Using the spin of an open shell in a 2-RDM bound: 5 electrons in 6 orbitals of NiAl at 3.10 Å

NiAl, with its nuclei 3.10 Å apart along z. We keep 5 electrons in 6 delocalized ROHF/def2-TZVP orbitals of the doublet, named by their main parts, and freeze the other 36. Filled in the mean field: 1 = s(Al) + σ(Ni–Al), 2 = s(Al) − σ(Ni–Al). Half filled: 3 = py(Al). Empty: 4 = px(Al), 5 = σ*(Ni–Al), 6 = dz²(Ni).

H = Σ h_pq E_pq + ½ Σ (pq|rs)(E_pq E_rs − δ_qr E_ps), where E_pq = a_p†a_q + b_p†b_q, and a and b annihilate up and down electrons. Our bounds are for this finite model, defined by these rounded integrals, with h_pq = h_qp, (pq|rs) = (qp|rs) = (rs|pq) and all others zero. Repulsion integrals under 3 were replaced by their mean field. All energies are in millihartree.
h11 = −1367, h22 = −1093, h33 = −1064, h44 = −1087, h55 = −1088, h66 = −1115, h12 = −35, h15 = 106, h16 = 21, h25 = −56, h26 = 2, h56 = 28
(11|11) = 315, (11|22) = 216, (11|33) = 277, (11|44) = 293, (11|55) = 282, (11|66) = 223, (22|22) = 252, (22|33) = 185, (22|44) = 187, (22|55) = 217, (22|66) = 327, (33|33) = 277, (33|44) = 260, (33|55) = 243, (33|66) = 175, (44|44) = 312, (44|55) = 256, (44|66) = 170, (55|55) = 277, (55|66) = 260, (66|66) = 846
(12|12) = 48, (13|13) = 52, (14|14) = 57, (15|15) = 53, (16|16) = 8, (23|23) = 12, (24|24) = 13, (25|25) = 35, (26|26) = 12, (34|34) = 16, (35|35) = 13, (45|45) = 14, (56|56) = 63
(11|12) = 32, (11|15) = −35, (11|16) = −11, (11|25) = 32, (11|26) = 3, (11|56) = 23, (22|12) = −28, (22|15) = −11, (22|16) = 5, (22|25) = −19, (22|26) = −13, (22|56) = −36, (33|12) = 39, (33|15) = −20, (33|16) = −9, (33|25) = 31, (33|26) = 6, (33|56) = 25, (44|12) = 50, (44|15) = −17, (44|16) = −9, (44|25) = 38, (44|26) = 7, (44|56) = 32, (55|12) = 23, (55|15) = −16, (55|25) = 29, (55|56) = 8, (66|12) = −77, (66|15) = −27, (66|16) = 31, (66|25) = −46, (66|26) = −56, (66|56) = −182
(12|15) = 17, (12|25) = 32, (12|26) = 12, (12|56) = 35, (13|23) = 17, (13|35) = −5, (13|36) = −5, (14|24) = 23, (14|45) = −3, (14|46) = −4, (15|16) = 15, (15|25) = 12, (15|26) = 7, (15|56) = 3, (16|26) = −4, (16|56) = −10, (23|35) = 4, (24|45) = 4, (25|26) = 8, (25|56) = 27, (26|56) = 16, (35|36) = 5, (45|46) = 5

How cheaply can we narrow the window on the energy E of the lowest doublet, and how much comes from its spin alone? The variational 2-RDM (two-electron reduced density matrix) lower bound, or bootstrap, is a semidefinite program. Its unknowns are the one- and two-body moments (expectation values), and it minimizes ⟨H⟩ under conditions that the true state meets. The moments that it finds, the minimizer, need not be those of any state. They can be taken real, and averaged over spin rotations and the changes of orbitals' signs that leave H unchanged. For an open shell, averaging over rotations makes the program smaller but the bound weaker. We start with the sum rules ⟨N⟩ = 5, ⟨E_pq N⟩ = 5⟨E_pq⟩ and ⟨S²⟩ = ¾, and with ⟨O†O⟩ ≥ 0 for every O that removes two electrons (the P condition), adds two (Q) or moves one (G). Our plan from the start is to take the state with Sz = S in place of the average over rotations. In the first step we compare that with some cheap conditions, and then we set a target for the gap. At each later step we try further conditions, going on to larger ones, up to a limit, if none gains much. We shortlist them by their results, and from that list keep the cheapest that meets the target, or else the cheapest that gains at least half as much as the best.

For orbital 1, say, α1 = a1†a1, β1 = b1†b1, α1′ = 1 − α1, n1 = E11, q1 = n1 − 1, S1 is its spin, and z1, s1 and d1 project on zero, single and double occupation. A configuration lists the number of electrons in each orbital. The upper bound comes from a truncated configuration-interaction (CI) trial state, here CI in the configurations 221000, 021200, 021020, 111200, 201020, 111020, 111011 and 021011, at −3807.99. Its main configurations, with their weights rounded down, are 221000 96.1%, 021200 1.2%, 021020 0.79%, 201020 0.73%, 111200 0.55%, 111020 0.29%. We build several such states with the help of full CI, which is affordable here, and pick one with a small error. Full CI also guides the search, by showing how much is left to gain. Numbers are computed in floating point unless they are called proved. Proved bounds are rounded outwards. Unproved energies and gains can be off by 1 in their last digit, as we round them so that they add up. Working uses the printed numbers, an expectation value given without working uses the unrounded moments, and a 0 may be a small number rounded.

Step 1. P, Q and G give −3822.97, which leaves a gap of 14.98. We show a few of the moments, rounded, in units of 10⁻³. We mostly pick ones that differ a lot from the trial state's, or that a test below depends on.
moment | meaning | trial state | minimizer
q3 | excess electrons in py(Al) | 0 | −269
s3 | py(Al) singly occupied | 1000 | 721
z1 | orbital 1 empty | 21 | 63
S1·S3 | spin correlation of orbital 1 and py(Al) | 0 | 21
S1·S5 | spin correlation of orbital 1 and σ*(Ni–Al) | −1 | 8
S4·S5 | spin correlation of px(Al) and σ*(Ni–Al) | 0 | 19
E52 | an electron from orbital 2 to σ*(Ni–Al) | 0 | 138
Against the trial state, the minimizer changes the terms of H that move no electrons by +49.4. Among the others, it saves most on moving an electron from orbital 2 to σ*(Ni–Al) (−11.0), then an electron from orbital 1 to orbital 2 (−10.4), then an electron from orbital 2 to dz²(Ni) (−8.9).

In this step we search separately for inequalities that involve the total spin, and reserve up to two numbered tests for them, even if other kinds of test promise more. To find the other numbered tests, we scan thousands of simple inequalities and equations at the minimizer, and pick a few that it breaks, favouring short ones with a large estimated gain.

(1) Let T = S1 + S2 + S5, the spin of orbitals 1, 2 and 5, and R = S − T. They must couple to spin ½, so T·S = ½(S² + T² − R²) is 0 if T² = 0, and otherwise has these ranges: T² = ¾, −¼ to ¾; T² = 2, −½ to 1; T² = 15/4, −¾ to 5/4. So T² − T·S ≥ 0.
⟨T·R⟩ = ⟨S1·S3 + S1·S4 + S1·S6 + S2·S3 + S2·S4 + S2·S6 + S3·S5 + S4·S5 + S5·S6⟩ = 21 + 7 + (−10) + 11 + 1 + 11 + 5 + 19 + (−3) = 62
With T·S = T² + T·R, ⟨T² − T·S⟩ = ⟨−T·R⟩ = −62, which is impossible. The trial state gives 1.8.

(2) While orbital 1 holds one electron, the other orbitals have spin 0 or 1, to make ½ in all. Then S1·S = ½(S² + S1² − (S − S1)²) is ¾ or −¼. So S1·S ≤ ¾ s1.
⟨S1·S⟩ = ⟨¾ s1 + S1·S2 + S1·S3 + S1·S4 + S1·S5 + S1·S6⟩ = ¾(12) + (−2) + 21 + 7 + 8 + (−10) = 33
⟨¾ s1 − S1·S⟩ = ¾(12) − 33 = −24, which is impossible. The trial state gives 7.1. Mixing in 24/31.1 ≈ 77% of the trial state would repair it, so alone it can close at most that much of the gap.

(3) The spin of py(Al) can couple to orbital 1 only while that holds one electron, and S1·S3 is −¾ in a singlet and ¼ in a triplet. So S1·S3 ≤ ¼ s1.
⟨¼ s1 − S1·S3⟩ = ¼(12) − 21 = −18, which is impossible. The trial state gives 2.2.

Erdahl's T1 condition is ⟨O†O + OO†⟩ ≥ 0 for any sum O of products of three annihilators. The three-body terms cancel. T2 is like T1, but for products of a creator followed by two annihilators. Three sets in braces give the orbitals for each of O's three factors. Doublet or quartet limits O to that spin. We can ask that a few orbitals have a positive reduced density matrix, with only the electron numbers and spins that the other orbitals can complete. Its higher moments are new unknowns, shared with any other condition on those orbitals.
A condition's cost is its number of Lagrange multipliers: one for an equation or inequality, and r(r + 1)/2 for each spin block with r rows, which makes 2034 for P, Q and G. Its least eigenvalue is that of its matrix at the current minimizer, in the moments' units, with a row for each distinct product of operators. Its gain is the rise in the bound when we add it and solve again. A density matrix has a row for each allowed state. Higher moments are chosen to make the least eigenvalue as large as possible, even where kept conditions share them.
Instead of averaging over rotations, we can take the member |ψ⟩ of the multiplet with Sz = S. Its up and down moments are then separate unknowns, the sum rules say that N↑ − 3, N↓ − 2 and S₊ = Σ a_p†b_p annihilate it, and each block has one change in Sz instead of one spin.
To search for good orbitals for a type of condition, we estimate the gains of many choices, solve with up to three of the most promising, and list the best. Other candidates may just take the orbitals of a numbered test. In all we solve with 11 conditions, and list 9.
condition | cost | least eigenvalue | gain
(1) alone | 1 | – | 0.50
(2) alone | 1 | – | 0.27
(2) for every choice of orbitals | 6 | – | 0.29
(1) for every choice of orbitals | 10 | – | 0.53
density matrix of {1,3} | 15 | −9.1 | 0.71
T1 on {4}{1,2,3}{2,3,5,6} | 255 | −34 | 3.94
T2 on {1,2}†{1,2}{1,3,5} | 308 | −40 | 2.27
doublet T1 on {4,6}{1,2,6}{3,5,6} | 435 | −34 | 4.45
P, Q and G for Sz = S | 5772 | – | 5.67
Taking Sz = S gains most in this table, but we put a low cap on the others' cost. Adding all of T1 instead would gain 7.05 at a cost of 2695. As planned, we take Sz = S from now on, and the gap falls to 9.31. We set a target of 3.

Step 2. The unit is now 10⁻⁴.
moment | meaning | trial state | minimizer
s3 | py(Al) singly occupied | 10000 | 8091
q3n4 | excess electrons in py(Al) times electrons in px(Al) | 0 | −706
α3 − β3 | spin density of py(Al) | 10000 | 7847
α5 − β5 | spin density of σ*(Ni–Al) | −1 | 946
E65 | an electron from σ*(Ni–Al) to dz²(Ni) | 58 | −711

(4) X = α3 + α4 − β1′ takes integer values, so X(X − 1) ≥ 0.
⟨½X(X − 1)⟩ = ⟨β1′ − β1′α3 − β1′α4 + α3α4⟩ = 491 − 396 − 302 + 0 = −207, which is impossible. The trial state gives 27.8.

(5) In a doublet, the spins of py(Al) and px(Al) are correlated equally along every axis, since 3 S3z S4z − S3·S4 has spin 2, which can't couple ½ to ½.
⟨3 S3z S4z − S3·S4⟩ = ⟨½ α3α4 − ½ β3α4 − ½ α3β4 + a3†b4†b3a4 + ½ β3β4⟩ = ½(0) − ½(75) − ½(52) + (−63) + ½(33) = −110, which is impossible.

T2′ extends T2 by letting each of its two squares add its own single annihilators, on any of the same orbitals, to O. Braces limit O to some orbitals. Spin-resolved P, Q and G count only the part of O|ψ⟩ whose spin equals its Sz = M ≥ 0. With O′ = [S₊, O] and O″ = [S₊, O′], its squared norm is ⟨O†O⟩ − ⟨O′†O′⟩/(2M + 2) + ⟨O″†O″⟩/(2(2M + 2)(2M + 3)). The quadrupole sum rules say that all two-body operators of spin 2 have zero expectation in a doublet.
We solve with 13 conditions, and list 11.
condition | cost | least eigenvalue | gain
(4) alone | 1 | – | 0.27
(4) for every choice of orbitals | 60 | – | 0.28
T1 on {2,5,6} | 92 | −187 | 0.57
quadrupole sum rules | 120 | – | 0.41
T2′ on {1,6} | 216 | −76 | 0.08
T2 on {1}†{1,2}{2,5,6} | 302 | −149 | 0.65
T1 on {1,2}{5,6}{1,2,6} | 362 | −270 | 1.83
density matrices of {1,2,5}, {1,2,6} and {2,5,6} | 654 | – | 3.47
spin-resolved Q | 786 | −44 | 0.09
spin-resolved P | 786 | −68 | 0.09
spin-resolved G | 3294 | −131 | 0.64
We keep T1 on {1,2}{5,6}{1,2,6}, and the gap falls to 7.48.

Step 3.
moment | meaning | trial state | minimizer
q3 | excess electrons in py(Al) | 0 | −1207
s3 | py(Al) singly occupied | 10000 | 8775
z1 | orbital 1 empty | 214 | 365
α3 − β3 | spin density of py(Al) | 10000 | 8570
α5 − β5 | spin density of σ*(Ni–Al) | −1 | 606

(6) This tests the amplitude for moving an electron from orbital 1 to dz²(Ni) with the T2 operators u = b1†a1a6, v = b2†a1a5, w = b1†a2a5 and x = b3†a1a3, writing (u,v) for ⟨u†v + vu†⟩.
(u,u) = ⟨α1β1′α6 + α1′β1α6′⟩ = ⟨α1′ − α1′β1′ − α1′α6 + β1′α6⟩ = 398 − 365 − 241 + 184 = −24, which is already impossible
(v,v) = ⟨α1β2′α5 + α1′β2α5′⟩ = ⟨α1′ − α1′β2′ − α1′α5 + β2′α5⟩ = 398 − 269 − 278 + 437 = 288
(w,w) = ⟨β1′α2α5 + β1α2′α5′⟩ = ⟨α2′ − β1′α2′ + β1′α5 − α2′α5⟩ = 651 − 217 + 280 − 565 = 149
(x,x) = ⟨α1α3β3′ + α1′α3′β3⟩ = ⟨α3 − α1′α3 + α1′β3 − α3β3⟩ = 8681 − 195 + 71 − 9 = 8548
(u,v) = ⟨−a6†b2†b1a5⟩ = 79
(u,w) = ⟨a1†a6†a5a2⟩ = 12
(u,x) = ⟨−a6†b3†b1a3⟩ = −402
(v,w) = ⟨−a2†b2†b1a1⟩ = −119
(v,x) = ⟨−a5†b3†b2a3⟩ = 465
(w,x) = 0
For O = 13u − 5v − 3w + x, (O,O) = 169(−24) + 25(288) + 9(149) + 8548 − 130(79) − 78(12) + 26(−402) + 30(−119) − 10(465) − 6(0) = −16845, which is impossible. The trial state gives 19504. So alone it can close at most 16845/36349 ≈ 46% of the gap.

(7) X = α3 + β3 + α4 − β1′ takes integer values, so X(X − 1) ≥ 0.
⟨½X(X − 1)⟩ = ⟨β1′ − β1′α3 − β1′β3 − β1′α4 + α3β3 + α3α4 + β3α4⟩ = 429 − 266 − 95 − 282 + 9 + 60 + 47 = −98, which is impossible. The trial state gives 27.6. So alone it can close at most 98/125.6 ≈ 78% of the gap.

We solve with 17 conditions, and list 12. From a long list like this one we also drop some at random, but never the best of all.
condition | cost | least eigenvalue | gain
(6) alone | 1 | – | 0.12
(7) alone | 1 | – | 0.06
(6) with any coefficients | 10 | −83 | 0.13
density matrix of {1,2} | 26 | – | 0.06
T1 on {1,3,4} | 92 | −61 | 0.05
T1 on {3}{4}{1,2,6} | 102 | −111 | 0.18
(7) for every choice of orbitals | 120 | – | 0.08
quadrupole sum rules | 120 | – | 0.16
density matrices of {1,2,5}, {1,2,6} and {2,5,6} | 654 | – | 2.12
spin-resolved Q | 786 | −13 | 0.01
spin-resolved P | 786 | −48 | 0.05
spin-resolved G | 3294 | −71 | 0.50
We keep the density matrices of {1,2,5}, {1,2,6} and {2,5,6}, and the gap falls to 5.36.

Step 4.
moment | meaning | trial state | minimizer
d4 | px(Al) doubly occupied | 179 | 265
s3 | py(Al) singly occupied | 10000 | 9374
α3 − β3 | spin density of py(Al) | 10000 | 9224
α5 − β5 | spin density of σ*(Ni–Al) | −1 | 316
E21 | an electron from orbital 1 to orbital 2 | −261 | −220
Against the trial state, the minimizer changes the terms of H that move no electrons by +17.1. Among the others, it saves most on moving an electron from orbital 1 to orbital 2 (−3.8), then an electron from orbital 2 to σ*(Ni–Al) (−3.4), then an electron from σ*(Ni–Al) to dz²(Ni) (−2.0).

(8) This tests the amplitude for moving an electron from orbital 1 to orbital 2 with the T2 operators u = a4†b2b4 and v = a4†b1b4.
(u,u) = ⟨β2α4′β4 + β2′α4β4′⟩ = ⟨β4 + β2′α4 − β2′β4 − α4β4⟩ = 284 + 106 − 170 − 265 = −45, which is already impossible
(v,v) = ⟨β1α4′β4 + β1′α4β4′⟩ = ⟨β4 + β1′α4 − β1′β4 − α4β4⟩ = 284 + 219 − 210 − 265 = 28
(u,v) = ⟨−b2†b1α4 + b2†b1β4⟩ = −(−140) + (−81) = 59
For O = 2u − v, (O,O) = 4(−45) + 28 − 4(59) = −388, which is impossible. The trial state gives 0.

(9) In a doublet, the spins of py(Al) and px(Al) are correlated equally along every axis, since S3·S4 − 3 S3z S4z has spin 2, which can't couple ½ to ½.
⟨S3·S4 − 3 S3z S4z⟩ = ⟨−½ α3α4 + ½ β3α4 + ½ α3β4 − a3†b4†b3a4 − ½ β3β4⟩ = −½(164) + ½(4) + ½(96) − (−21) − ½(27) = −24.5, which is impossible.

We solve with 27 conditions, and list 12.
condition | cost | least eigenvalue | gain
T2 on {4}†{4}{1,2} | 48 | −78 | 0.02
T1 on {1,3,4} | 92 | −6.1 | 0.00
quadrupole sum rules | 120 | – | 0.31
(8) for every choice of orbitals | 120 | – | 0.02
density matrix of {1,2,4} | 218 | – | 0.39
T1 on {1,2,5,6} | 620 | −44 | 0.48
density matrices of {1,2,4}, {2,4,6} and {4,5,6} | 654 | – | 0.43
spin-resolved P | 786 | −15 | 0.04
spin-resolved Q | 786 | −14 | 0.02
T1 on {1,2,4,5,6} | 2660 | −86 | 1.02
spin-resolved G | 3294 | −37 | 0.39
T2′ on {1,2,6}†{1,2,5}{1,2,5,6} | 5454 | −78 | 1.10
The last addition has raised the gain of the quadrupole sum rules from 0.16 to 0.31. We keep T1 on {1,2,4,5,6}, and the gap falls to 4.34.

Step 5.
moment | meaning | trial state | minimizer
s3 | py(Al) singly occupied | 10000 | 9221
q3n4 | excess electrons in py(Al) times electrons in px(Al) | 0 | −239
α3 − β3 | spin density of py(Al) | 10000 | 9057
α5 − β5 | spin density of σ*(Ni–Al) | −1 | 392
E21 | an electron from orbital 1 to orbital 2 | −261 | −219

(10) This tests the amplitude for moving an electron from orbital 1 to orbital 2 with the T1 operators u = b1a3b4 and v = b2a3b4.
(u,u) = ⟨β1α3β4 + β1′α3′β4′⟩ = ⟨β1′ − β1′α3 − β1′β4 + α3β4⟩ = 363 − 323 − 191 + 153 = 2
(v,v) = ⟨β2α3β4 + β2′α3′β4′⟩ = ⟨β2′ − β2′α3 − β2′β4 + α3β4⟩ = 500 − 196 − 149 + 153 = 308
(u,v) = ⟨−b2†b1 + b2†b1α3 + b2†b1β4⟩ = −(−108) + (−160) + (−89) = −141
For O = 3u + v, (O,O) = 9(2) + 308 + 6(−141) = −520, which is impossible. The trial state gives 51.

We solve with 17 conditions, and list 12.
condition | cost | least eigenvalue | gain
T1 on {3}{4}{1,2} | 48 | −59 | 0.09
quadrupole sum rules | 120 | – | 0.18
T2 on {5,6}†{4}{1,2,5} | 384 | −44 | 0.08
T1 on {1,2,3,4} | 620 | −59 | 0.10
spin-resolved P | 786 | −5.3 | 0.02
spin-resolved Q | 786 | −6.0 | 0.00
density matrices of {1,2,3}, {2,3,4}, {3,4,5} and {3,4,6} | 872 | – | 0.15
spin-resolved G | 3294 | −17 | 0.23
all of T1 | 8610 | −71 | 0.23
T2′ on {1,2,5,6}†{1,2,4,5,6}{1,2,4,5,6} | 24290 | −81 | 1.76
T2 on {1,2,3,5,6}†{1,3,5,6}{1,2,3,5,6} | 31620 | −45 | 0.41
T2′ on {1,2,3,5,6} | 36960 | −86 | 2.18
We keep T2′ on {1,2,5,6}†{1,2,4,5,6}{1,2,4,5,6}, and the gap falls to 2.58.

That meets the target. All three spin-resolved conditions and the quadrupole sum rules, in place of our additions, would leave 8.19. Leaving out each addition in turn would lose 0.00, 0.02, 0.17 and 1.76. So T1 on {1,2,4,5,6}, the costliest that the target can spare, could now be dropped, which would save 2660 and leave a gap of 2.75. For comparison, P, Q and G for Sz = S would leave 5.02 with all of T1 at a cost of 8610, or 1.62 with all of T2′ at a cost of 109632.

For the conditions that we kept, the Lagrange multipliers write H as a constant plus terms with nonnegative expectation values (a sum-of-squares certificate, too long to print). Rounding them and the trial state, checking in exact arithmetic and rounding the result outwards proves −3810.57 ≤ E ≤ −3807.99.
Evaluating the certificate in the trial state shows where the remaining gap is, rounded so as to add up: 0.28 in P, 0.34 in Q, 0.42 in G, 0.10 in the density matrices of {1,2,5}, {1,2,6} and {2,5,6}, 0.33 in T1 on {1,2,4,5,6} and 1.11 in T2′ on {1,2,5,6}†{1,2,4,5,6}{1,2,4,5,6}. The other condition has under 0.01. Full CI gives −3809.49, so 1.50 of the gap is the trial state's own error.